Relaxation rate of a facilitated spin chain with a softened constraint

In equilibrium the sites of an infinite chain independently hold 0 or 1, with probabilities 1/2 and 1/2. Site i is redrawn at rate 1 if at least one of the sets {i − 2, i + 2}, {i − 1, i + 1} and {i − 1, i + 2} holds only 1's, and at rate 1/20 otherwise. Bound the generator's gap Δ.

All bounds are rounded outwards (lower ones down, upper ones up). The percentage width comes from the printed bounds, as does the percentage after “at least”, which is rounded down.

Minus the generator is H = Σhᵢ, where hᵢ = g(1 − average over site i), and the rate g depends on the context, which is written with a dot for that site. Comparison with independent sites gives Δ ≥ 1/20.

On 2 free sites (in parentheses) between fixed ones, the nonzero blocks of H are
00(00,01,10,11)00 (and 1 more with this spectrum): [[2,−1,−1,0], [−1,2,0,−1], [−1,0,2,−1], [0,−1,−1,2]]/40, eigenvalues 0, 1/20 (×2), 1/10
00(00,01,10,11)01 (and 5 more with this spectrum): [[2,−1,−1,0], [−1,2,0,−1], [−1,0,21,−20], [0,−1,−20,21]]/40, characteristic polynomial x(20x − 1)(800x² − 880x + 61), eigenvalues 0, 1/20, (22 − √362)/40, (22 + √362)/40
01(00,01,10,11)01 (and 5 more with this spectrum): [[21,−20,−1,0], [−20,40,0,−20], [−1,0,21,−20], [0,−20,−20,40]]/40, characteristic polynomial x(x − 1)(40x² − 82x + 23), eigenvalues 0, (41 − √761)/40, 1, (41 + √761)/40
01(00,01,10,11)11 (and 1 more with this spectrum): [[2,−1,−1,0], [−1,2,0,−1], [−1,0,2,−1], [0,−1,−1,2]]/2, eigenvalues 0, 1 (×2), 2

On 3 free sites, the slowest blocks of H are
00(000,001,010,011,100,101,110,111)00: [[3,−1,−1,0,−1,0,0,0], [−1,3,0,−1,0,−1,0,0], [−1,0,3,−1,0,0,−1,0], [0,−1,−1,3,0,0,0,−1], [−1,0,0,0,3,−1,−1,0], [0,−1,0,0,−1,22,0,−20], [0,0,−1,0,−1,0,3,−1], [0,0,0,−1,0,−20,−1,22]]/40, characteristic polynomial x(20x − 1)²(10x − 1)²(3200x³ − 4000x² + 696x − 29), eigenvalues 0, 1/20 (×2), 0.0640, 1/10 (×2), 0.135, …
00(000,001,010,011,100,101,110,111)01 (and 2 more with this spectrum): [[3,−1,−1,0,−1,0,0,0], [−1,3,0,−1,0,−1,0,0], [−1,0,22,−20,0,0,−1,0], [0,−1,−20,22,0,0,0,−1], [−1,0,0,0,22,−20,−1,0], [0,−1,0,0,−20,41,0,−20], [0,0,−1,0,−1,0,22,−20], [0,0,0,−1,0,−20,−20,41]]/40, eigenvalues 0, 1/20, 0.0731, 0.0987, 0.362, …

Upper bounds. A test function Σₓe^(ikx)uₓ gives Δ ≤ f/S, its Dirichlet form over its variance, per site. Below, [w] is 1 where the string w occurs and 0 elsewhere. For u = [0000] at k = 0, f sums probability × rate × |change|² over one direction of each move that contributes: 000(1→0)000 1/128 × 1/40 × 16; 000(1→0)001 1/128 × 1/40 × 9; 000(1→0)01 1/64 × 1/40 × 4; 000(1→0)1 1/32 × 1/40 × 1; 100(1→0)000 1/128 × 1/40 × 9; 100(1→0)001 1/128 × 1/40 × 4; 100(1→0)01 1/64 × 1/40 × 1; 10(1→0)000 1/64 × 1/40 × 4; 10(1→0)001 1/64 × 1/40 × 1; 1(1→0)000 1/32 × 1/40 × 1. S is the Fourier sum of the covariances at all distances. The best few distinct bounds from each length of string, with k the best multiple of π/2 or π/3 for each u:
u | mean | covariance at distance 0, 1, … | k | S | f | Δ ≤
[0] | 1/2 | 1/4 | 0 | 1/4 | 21/160 | 21/40
[00] | 1/4 | 3/16, 1/16 | 0 | 5/16 | 157/1280 | 157/400
[01] | 1/4 | 3/16, −1/16 | π | 5/16 | 39/256 | 39/80
[000] | 1/8 | 7/64, 3/64, 1/64 | 0 | 15/64 | 41/1280 | 41/300
[001] | 1/8 | 7/64, −1/64, −1/64 | π/2 | 9/64 | 9/128 | 1/2
[0000] | 1/16 | 15/256, 7/256, 3/256, 1/256 | 0 | 37/256 | 33/2560 | 33/370
[00000] | 1/32 | 31/1024, 15/1024, 7/1024, 3/1024, … | 0 | 83/1024 | 89/10240 | 89/830
[000001] | 1/64 | 63/4096, −1/4096, −1/4096, −1/4096, … | 0 | 53/4096 | 13/8192 | 13/106
Optimizing u on 2, 3, 7, 9 sites (2, 4, 64, 256 parameters, 0.6 s) gives Δ ≤ 0.385, 0.116, 0.084014, 0.084003 at k = 0.

Lower bounds. Let εₘ be the least nonzero level of m consecutive terms with the worst fixed boundary. Terms more than 2 apart commute, so their products are ≥ 0, and ‖h‖ ≤ 1. Squaring the block and adding its translates, as Knabe did, then gives Δ ≥ (mεₘ − 2²)/(m − 2), which no length below makes positive. More flexibly, a semidefinite program makes Σᵢⱼhᵢhⱼ/(m − |i − j|) − γΣhᵢ/m + Y⊗1 − 1⊗Y ≥ 0 on the block, where Y acts on the excited states of m − 1 terms, within each class of strings that they connect. Over all translates Y cancels and only distant products are missing, so H² ≥ γH and Δ ≥ γ.
m | largest matrix | εₘ ≥ | that boundary | unknowns in Y | γ | seconds
3 | 8 | 1/20 | 00…00 | 96 | 0.0652 | 0.08
4 | 16 | 1/20 | 00…00 | 448 | 0.0817 | 0.2
5 | 32 | 1/20 | 00…00 | 1920 | 0.08388 | 2
6 | 64 | 1/20 | 00…00 | 7936 | 0.083961 | 75
7 | 128 | 0.049999 | 00…00 | – | not run | 0.09
8 | 256 | 0.049999 | 00…00 | – | not run | 0.5

What mattered at m = 5. Each version of that inequality is limited by a worst block state (uncertified), whose products at distance 0, 1, … add up to about the best γ, in units of its energy. With Y = 0 it has 51, 16, 30, 2, 1% of its energy on successive terms, whereas Y forces equal shares.
version | % of its energy in the leading contexts | products by distance | γ
Y = 0 | 10·11: 36, 10·10: 12, 01·10: 11, 01·11: 9, the rest: 32 | 0.736, −0.223, −0.564, 0.023, 0.005 | none
no products beyond distance 2 | 00·00: 37, 00·01: 20, 10·00: 19, 01·00: 6, the rest: 18 | 0.0851, −0.0045, −0.0038 | 0.0767
full | 00·00: 44, 00·01: 18, 10·00: 18, 01·00: 5, the rest: 15 | 0.0809, −0.0010, −0.0016, 0.0043, 0.0013 | 0.08388

So 0.083961 ≤ Δ ≤ 0.084003, a width of 0.050% of the upper bound. The level ε₈ ≤ 0.050001, with 50, ≈0, ≈0, ≈0, ≈0, ≈0, ≈0, 50% of its energy on successive terms (averaged over its degenerate states), lies at least 40% below Δ: the ends put it inside the bulk gap.